Building Bazley's bound for ¹Σ⁺, ³Σ⁺ and ³Π in LiHeH₂⁵⁺ (line, R = 0.8 bohr)

Two electrons move in the continuum around fixed nuclei: Li, He, H(1) and H(2) lie on a line in that order, with spacing R, where R = 0.8. In atomic units Ĥ = h₁ + h₂ + 1/r₁₂, with h = −∇²/2 − 3/r_Li − 2/r_He − 1/r_H(1) − 1/r_H(2). Energies omit the nuclear repulsion, 1/0.8 + 2/0.8 + 6/0.8 + 2/1.6 + 3/1.6 + 3/2.4 = 15.625. The point group is C∞v, of whose rotations about the z axis only multiples of 45° are used to sort the states. In each of the sectors ¹Σ⁺ (totally symmetric), ³Σ⁺ and ³Π (transforming like x), the levels are E₀ ≤ E₁ ≤ …, with each multiplet counted once. Which configurations carry the lower bound on E₀?

Bounds are rounded outwards (lower ones down, upper ones up). Gaps and percentages come from the printed numbers.

The states of h below −1.17 are counted by the eigenvalues above 1 of its Birman–Schwinger kernel. Expanding that in 2024 Sturmians, with a bound on the rest, shows that eigenvalue number 31 is at most 0.97, so there are only 30: 10×σ + 6×π + 3×δ + φ. Gaussian orbitals |i⟩ approximate those, and 4×σ + 2×π more, marked °, allow for correlation. Bounds on their residuals prove h ≥ Σ eᵢ|i⟩⟨i| − 1.17(1 − P), where P projects on all 38. These are the main ones used below, with their radius about the centre of charge, their mean inverse distance from each kind of centre (which shows where they sit) and their e:

orbital | √⟨r²⟩ | ⟨1/r_Li⟩ | ⟨1/r_He⟩ | ⟨1/r_H(1)⟩ | ⟨1/r_H(2)⟩ | e
1σ | 0.799 | 2.64 | 1.76 | 0.79 | 0.48 | −8.440
2σ | 0.891 | 1.53 | 1.80 | 1.38 | 0.72 | −5.888
3σ | 1.45 | 0.79 | 1.13 | 1.27 | 1.27 | −3.910
1π | 1.24 | 0.97 | 1.02 | 0.74 | 0.50 | −3.857
4σ | 1.8 | 0.90 | 0.71 | 0.59 | 0.51 | −3.070
2π | 1.8 | 0.68 | 0.68 | 0.72 | 0.61 | −2.596
5σ | 2.1 | 0.67 | 0.68 | 0.71 | 0.51 | −2.504
6σ | 2.5 | 0.58 | 0.70 | 0.68 | 0.74 | −2.040
3π | 2.6 | 0.52 | 0.56 | 0.46 | 0.37 | −2.010
8σ | 3.2 | 0.47 | 0.40 | 0.39 | 0.35 | −1.632
6π | 4.4 | 0.32 | 0.34 | 0.30 | 0.25 | −1.221
12σ° | 2.0 | 1.99 | 0.96 | 0.81 | 0.68 | −0.629
13σ° | 2.1 | 1.19 | 1.14 | 1.08 | 0.64 | −0.308
8π° | 2.2 | 0.95 | 1.28 | 0.74 | 0.47 | −0.199

Without repulsion a configuration has its bare energy, the sum of its e. A state with an electron outside P is only known to lie above −8.440 − 1.17 = −9.610, a ceiling on every bound from these orbitals. Bazley's projection restores part of the repulsion: by Cauchy–Schwarz, 1/r₁₂ is at least the operator that is (Q r₁₂ Q)⁻¹ on a set Q of configurations and 0 elsewhere, so that replacement lowers every level. A bound is set either by an eigenvalue of the matrix inside Q or by something left outside. Q starts from the lowest configuration. Each later step adds the lowest one outside if that holds the bound down, and otherwise the one that gains most at that step. The first few give a certificate: with their bare energies D on a diagonal and a rounded matrix M ≥ Q r₁₂ Q, completing squares in D + M⁻¹ − x leaves as many negative ones as there are eigenvalues below x. That is done with the exact M⁻¹ and shown rounded, without terms under 0.0005, and rounding M and x can leave it a little below the table's row for the same configurations. The conclusions use each table's last row, and not these short certificates.

¹Σ⁺ has 14·15/2 (σ⊗σ) + 8·9/2 (π⊗π) + 3·4/2 (δ⊗δ) + 1·2/2 (φ⊗φ) = 148 configurations. From above, 256 correlated Gaussians give −15.2568, which leaves 1.6232 to recover from bare (1σ)².

added to Q | its bare energy | bound set by | E₀ ≥ | recovered
(1σ)² | −8.440 − 8.440 = −16.880 | Q's matrix | −15.572 | 80.6%
(2σ)² | −5.888 − 5.888 = −11.776 | Q's matrix | −15.541 | 82.5%
1σ 4σ | −8.440 − 3.070 = −11.510 | Q's matrix | −15.517 | 84.0%
1σ 2σ | −8.440 − 5.888 = −14.328 | Q's matrix | −15.500 | 85.0%
1σ 12σ° | −8.440 − 0.629 = −9.069 | Q's matrix | −15.486 | 85.9%
1σ 8σ | −8.440 − 1.632 = −10.072 | Q's matrix | −15.474 | 86.6%
1σ 13σ° | −8.440 − 0.308 = −8.748 | Q's matrix | −15.467 | 87.1%
all 148 |  | Q's matrix | −15.357 | 93.8%

For the first three, with x = −15.519:

rows of M | rows of M⁻¹, to four decimals | diagonal of D + M⁻¹ − x
0.765  −0.156  −0.159 | 1.3737  0.1909  0.1329 | 0.0127
−0.156  1.129  −0.009 | 0.1909  0.9123  0.0233 | 4.6553
−0.159  −0.009  1.656 | 0.1329  0.0233  0.6168 | 4.6258

The quadratic form is about 4.655(v₂ + 0.041v₁ + 0.005v₃)² + 4.626(v₃ + 0.029v₁)² + 0.0012v₁². Outside Q nothing is below 1σ 2σ at −14.328, so E₀ ≥ −15.519, against the table's −15.517.

³Σ⁺ has 14·13/2 (σ⊗σ) + 8·7/2 (π⊗π) + 3·2/2 (δ⊗δ) = 122 configurations. From above, 256 correlated Gaussians give −13.4243, which leaves 0.9037 to recover from bare 1σ 2σ.

added to Q | its bare energy | bound set by | E₀ ≥ | recovered
1σ 2σ | −8.440 − 5.888 = −14.328 | Q's matrix | −13.525 | 88.9%
2σ 3σ | −5.888 − 3.910 = −9.798 | Q's matrix | −13.507 | 90.8%
1σ 3σ | −8.440 − 3.910 = −12.350 | Q's matrix | −13.493 | 92.4%
2σ 5σ | −5.888 − 2.504 = −8.392 | Q's matrix | −13.489 | 92.8%
2σ 13σ° | −5.888 − 0.308 = −6.196 | Q's matrix | −13.485 | 93.3%
2σ 6σ | −5.888 − 2.040 = −7.928 | Q's matrix | −13.481 | 93.7%
2σ 4σ | −5.888 − 3.070 = −8.958 | Q's matrix | −13.478 | 94.1%
all 122 |  | Q's matrix | −13.441 | 98.2%

For the first three, with x = −13.494:

rows of M | rows of M⁻¹, to four decimals | diagonal of D + M⁻¹ − x
1.246  −0.233  −0.261 | 0.8448  0.0992  0.1133 | 0.0108
−0.233  1.728  0.225 | 0.0992  0.6002  −0.0624 | 4.2962
−0.261  0.225  1.750 | 0.1133  −0.0624  0.5963 | 1.7403

The quadratic form is about 4.296(v₂ + 0.023v₁ − 0.015v₃)² + 1.739(v₃ + 0.066v₁)² + 0.0010v₁². Outside Q nothing is below 1σ 4σ at −11.510, so E₀ ≥ −13.494, against the table's −13.493.

³Π has 14·8 (σ⊗π) + 8·3 (π⊗δ) + 3·1 (δ⊗φ) = 139 configurations. From above, 256 correlated Gaussians give −11.4595, which leaves 0.8375 to recover from bare 1σ 1π.

added to Q | its bare energy | bound set by | E₀ ≥ | recovered
1σ 1π | −8.440 − 3.857 = −12.297 | Q's matrix | −11.553 | 88.8%
1σ 3π | −8.440 − 2.010 = −10.450 | Q's matrix | −11.538 | 90.6%
1π 4σ | −3.857 − 3.070 = −6.927 | Q's matrix | −11.531 | 91.5%
2σ 2π | −5.888 − 2.596 = −8.484 | Q's matrix | −11.526 | 92.1%
1σ 8π° | −8.440 − 0.199 = −8.639 | Q's matrix | −11.521 | 92.7%
1σ 6π | −8.440 − 1.221 = −9.661 | Q's matrix | −11.514 | 93.5%
1σ 2π | −8.440 − 2.596 = −11.036 | Q's matrix | −11.510 | 94.0%
all 139 |  | Q's matrix | −11.478 | 97.8%

For the first three, with x = −11.533:

rows of M | rows of M⁻¹, to four decimals | diagonal of D + M⁻¹ − x
1.344  −0.294  −0.172 | 0.7717  0.0911  0.0599 | 0.0077
−0.294  2.453  0.055 | 0.0911  0.4187  −0.0034 | 1.5017
−0.172  0.055  2.132 | 0.0599  −0.0034  0.4740 | 5.0800

The quadratic form is about 5.080(v₃ + 0.012v₁ − 0.001v₂)² + 1.502(v₂ + 0.061v₁)² + 0.0014v₁². Outside Q nothing is below 1σ 2π at −11.036, so E₀ ≥ −11.533, against the table's −11.531.

Taking out of the full Q every configuration with an orbital of one symmetry lowers the bounds by:

orbitals | ¹Σ⁺ | ³Σ⁺ | ³Π
σ | 1.523 (to bare (1σ)²) | 0.887 (to bare 1σ 2σ) | 0.819 (to bare 1σ 1π)
π | 0.038 | 0.006 | 0.819 (to bare 1σ 1π)
δ | under 0.001 | under 0.001 | 0.005
φ | under 0.001 | unused | under 0.001

The full bounds took 38 s. In the vector that attains each (uncertified), the slack comes from the projected repulsion and from replacing h by e. Those two parts reach from the unrounded bound up to that vector's own true energy, and so need not add up to the gap to the Gaussians' upper bound. That gap is also given relative to the ionization energy (the ion's ground energy, from a separate trial function, less this level's upper bound: −8.438 + 15.256 = 6.818 for ¹Σ⁺, −8.438 + 13.424 = 4.986 for ³Σ⁺, −8.438 + 11.459 = 3.021 for ³Π).

sector | leading weights | true − projected repulsion | ⟨h₁ + h₂⟩ − bare | gap
¹Σ⁺ | (1σ)² 0.982, 1σ 2σ 0.0091, (2σ)² 0.0026 | 1.5531 − 1.4468 = 0.1063 | 0.0071 | 0.1002 (1.5%)
³Σ⁺ | 1σ 2σ 0.990, 1σ 3σ 0.0073, 2σ 3σ 0.00098 | 0.8735 − 0.8601 = 0.0134 | 0.0041 | 0.0167 (0.33%)
³Π | 1σ 1π 0.982, 1σ 2π 0.0071, 1σ 3π 0.0071 | 0.8006 − 0.7848 = 0.0158 | 0.0052 | 0.0185 (0.61%)